Heat-bath dynamics of a solid-on-solid interface between two walls

Each site of an infinite chain has a height from 0 to 3. There may be no step of size 3. A configuration's weight has a factor 1/2 for each step of size 2 and 2 for each site of height 0. At rate 1 each site is redrawn given all the others. Bound the generator's gap Δ in equilibrium.

All bounds are rounded outwards (lower ones down, upper ones up). The percentage width comes from the printed bounds, as does the percentage after “at least”, which is rounded down.

Minus the generator is H = Σhᵢ, with projectors hᵢ = 1 − (conditional average over site i). In each context, with a dot for that site, the odds of 0:1:2:3 are
8:4:1:0 in 0·0
4:2:1:0 in 0·1 1·0
2:2:1:0 in 0·2 2·0
0:1:1:0 in 0·3 3·0
8:4:4:1 in 1·1
2:2:2:1 in 1·2 2·1
0:1:2:1 in 1·3 3·1
1:2:2:2 in 2·2
0:1:2:2 in 2·3 3·2
0:1:4:4 in 3·3
The moves connect all fillings of 2 or more sites, so only constants are invariant.

Path coupling gives Δ ≥ κ if a one-site difference between two copies always heals faster, by κ, than it spreads. The same update rule extends to forbidden configurations, so the copies may pass through those. The difference heals at rate 1, and spreads at the total variation by which it shifts a neighbour's law. When the site beyond is 0, 1, 2, 3, that is:
difference | either side | worst total
0/1 | 6/91, 18/119, 8/35, 1/4 | 1/2
0/2 | 14/65, 2/7, 13/35, 2/5 | 4/5
0/3 | 8/13, 17/28, 3/5, 4/9 | 16/13
1/2 | 6/35, 22/119, 1/7, 3/20 | 44/119
1/3 | 4/7, 8/17, 13/35, 7/36 | 8/7
2/3 | 2/5, 9/28, 8/35, 4/45 | 4/5
So κ = 1 − 16/13 = −3/13, which fails.

H² is H plus anticommutators, and only nearby ones can be negative. They obey {hᵢ,hⱼ} ≥ −c(hᵢ + hⱼ), with c the largest canonical correlation below 1 between the two sites, given the rest. The leading cases, one for each nonzero value:
context | joint weights | c²
0··0 | [[16,8,2,0], [8,4,2,0], [2,2,1,0], [0,0,0,0]] | 207025x² − 5756x + 16 = 0, x = 0.0247
0··1 | [[16,8,4,0], [8,4,4,1], [2,2,2,1], [0,0,0,0]] | 54145x² − 5359x + 16 = 0, x = 0.0959
0··2 | [[8,8,4,0], [4,4,4,2], [1,2,2,2], [0,0,0,0]] | 222950x² − 36071x + 122 = 0, x = 0.158
0··3 | [[0,4,4,0], [0,2,4,2], [0,1,2,2], [0,0,0,0]] | 1400x² − 267x + 1 = 0, x = 0.187
1··1 | [[16,8,4,0], [8,4,4,1], [4,4,4,2], [0,1,2,1]] | 0.180
1··2 | [[8,8,4,0], [4,4,4,2], [2,4,4,4], [0,1,2,2]] | 0.217
1··3 | [[0,8,8,0], [0,4,8,4], [0,4,8,8], [0,1,4,4]] | 85680x² − 15835x + 61 = 0, x = 0.181
2··2 | [[2,2,1,0], [2,2,2,1], [1,2,2,2], [0,1,2,2]] | (1225x − 1)(1225x² − 266x + 1) = 0, x = (19 + 4√21)/175
2··3 | [[0,2,2,0], [0,2,4,2], [0,2,4,4], [0,1,4,4]] | 88200x² − 11522x + 47 = 0, x = 0.126
3··3 | [[0,0,0,0], [0,1,2,1], [0,2,4,4], [0,1,4,4]] | 32400x² − 1009x + 4 = 0, x = 0.0265
So c ≤ 0.466: H² ≥ (1 − 2c)H gives Δ ≥ 0.068.

The transfer matrix on 0, 1, 2, 3 is [[4,2,1,0], [4,2,2,1], [2,2,2,2], [0,1,2,2]]/2. From 8x⁴ − 40x³ + 34x² + 14x + 1 = 0 its top eigenvalue is 3.734, with left vector (1, 0.6092, 0.5154, 0.3000) and right (1, 1.218, 1.031, 0.5999). Unrounded, these give P(00) = 0.218, P(01) = 0.133, P(02) = 0.0563, P(10) = 0.133, P(11) = 0.0810, P(12) = 0.0686, P(13) = 0.0199, P(20) = 0.0563, P(21) = 0.0686, P(22) = 0.0580, P(23) = 0.0338, P(31) = 0.0199, P(32) = 0.0338, P(33) = 0.0196, which add up to 1 before rounding.

Upper bounds. A test function Σₓe^(ikx)uₓ gives Δ ≤ f/S, its Dirichlet form over its variance, per site. Below, [w] is 1 where the string w occurs and 0 elsewhere. For u = [3] at k = 0, f sums probability × rate × |change|² over one direction of each move that contributes: 1(3→0)1 0.0054247 × 8/17 × 1; 1(3→0)2 0.0091798 × 2/7 × 1; 1(3→1)1 0.0054247 × 4/17 × 1; 1(3→1)2 0.0091798 × 2/7 × 1; 1(3→1)3 0.0053421 × 1/4 × 1; 1(3→2)1 0.0054247 × 4/17 × 1; 1(3→2)2 0.0091798 × 2/7 × 1; 1(3→2)3 0.0053421 × 1/2 × 1; 2(3→0)1 0.0091798 × 2/7 × 1; 2(3→0)2 0.015534 × 1/7 × 1; 2(3→1)1 0.0091798 × 2/7 × 1; 2(3→1)2 0.015534 × 2/7 × 1; 2(3→1)3 0.0090401 × 1/5 × 1; 2(3→2)1 0.0091798 × 2/7 × 1; 2(3→2)2 0.015534 × 2/7 × 1; 2(3→2)3 0.0090401 × 2/5 × 1; 3(3→1)1 0.0053421 × 1/4 × 1; 3(3→1)2 0.0090401 × 1/5 × 1; 3(3→1)3 0.0052608 × 1/9 × 1; 3(3→2)1 0.0053421 × 1/2 × 1; 3(3→2)2 0.0090401 × 2/5 × 1; 3(3→2)3 0.0052608 × 4/9 × 1. S is the Fourier sum of the covariances at all distances, and both come from unrounded values. The best few distinct bounds from each length of string, with k the best multiple of π/2 or π/3 for each u:
u | mean | covariance at distance 0, 1, … | k | S | f | Δ ≤
height | 0.956 | 0.916, 0.375, 0.159 | 0 | 2.22 | 0.633 | 0.286
[0] | 0.408 | 0.241, 0.0522, 0.0239 | 0 | 0.4286 | 0.1981 | 0.463
[3] | 0.0733 | 0.0680, 0.0143, 0.00646 | 0 | 0.11885 | 0.053722 | 0.453
[0] − [3] | 0.334 | 0.369, 0.126, 0.0551 | 0 | 0.813 | 0.272 | 0.335
[00] | 0.218 | 0.171, 0.0693, 0.0150 | 0 | 0.363 | 0.277 | 0.764
[33] | 0.0196 | 0.0193, 0.00487, 0.00102 | 0 | 0.0327 | 0.0306 | 0.936
Optimizing u on 2, 3, 4, 5 sites (10, 36, 128, 456 parameters, 1 s) gives Δ ≤ 0.274, 0.268, 0.267, 0.267 at k = 0.

Lower bounds. Let εₘ be the least nonzero level of m consecutive terms with the worst fixed boundary. Terms more than 1 apart commute, so their products are ≥ 0, and ‖h‖ ≤ 1. Squaring the block and adding its translates, as Knabe did, then gives Δ ≥ (mεₘ − 1)/(m − 1). Gosset and Mozgunov's weights j(m + 1 − j) on the terms give (25/21)(ε₄ − 1/5) at m = 4. A semidefinite program also finds a γ for which H² − γH splits into positive m-term pieces and positive distant products, so Δ ≥ γ.
m | largest matrix | εₘ ≥ | that boundary | Knabe | Gosset–Mozgunov | unknowns in the program | γ | seconds
2 | 14 | 0.5341 | 1…2 | 0.0682 | 0.0682 | 56 | 0.104 | 0.1
3 | 50 | 0.3967 | 2…2 | 0.0950 | 0.134 | 932 | 0.234 | 0.9
4 | 178 | 0.3430 | 2…2 | 0.124 | 0.170 | – | not run | 0.2

So 0.234 ≤ Δ ≤ 0.267, a width of 12% of the upper bound. The level ε₄ exceeds Δ by at least 28%.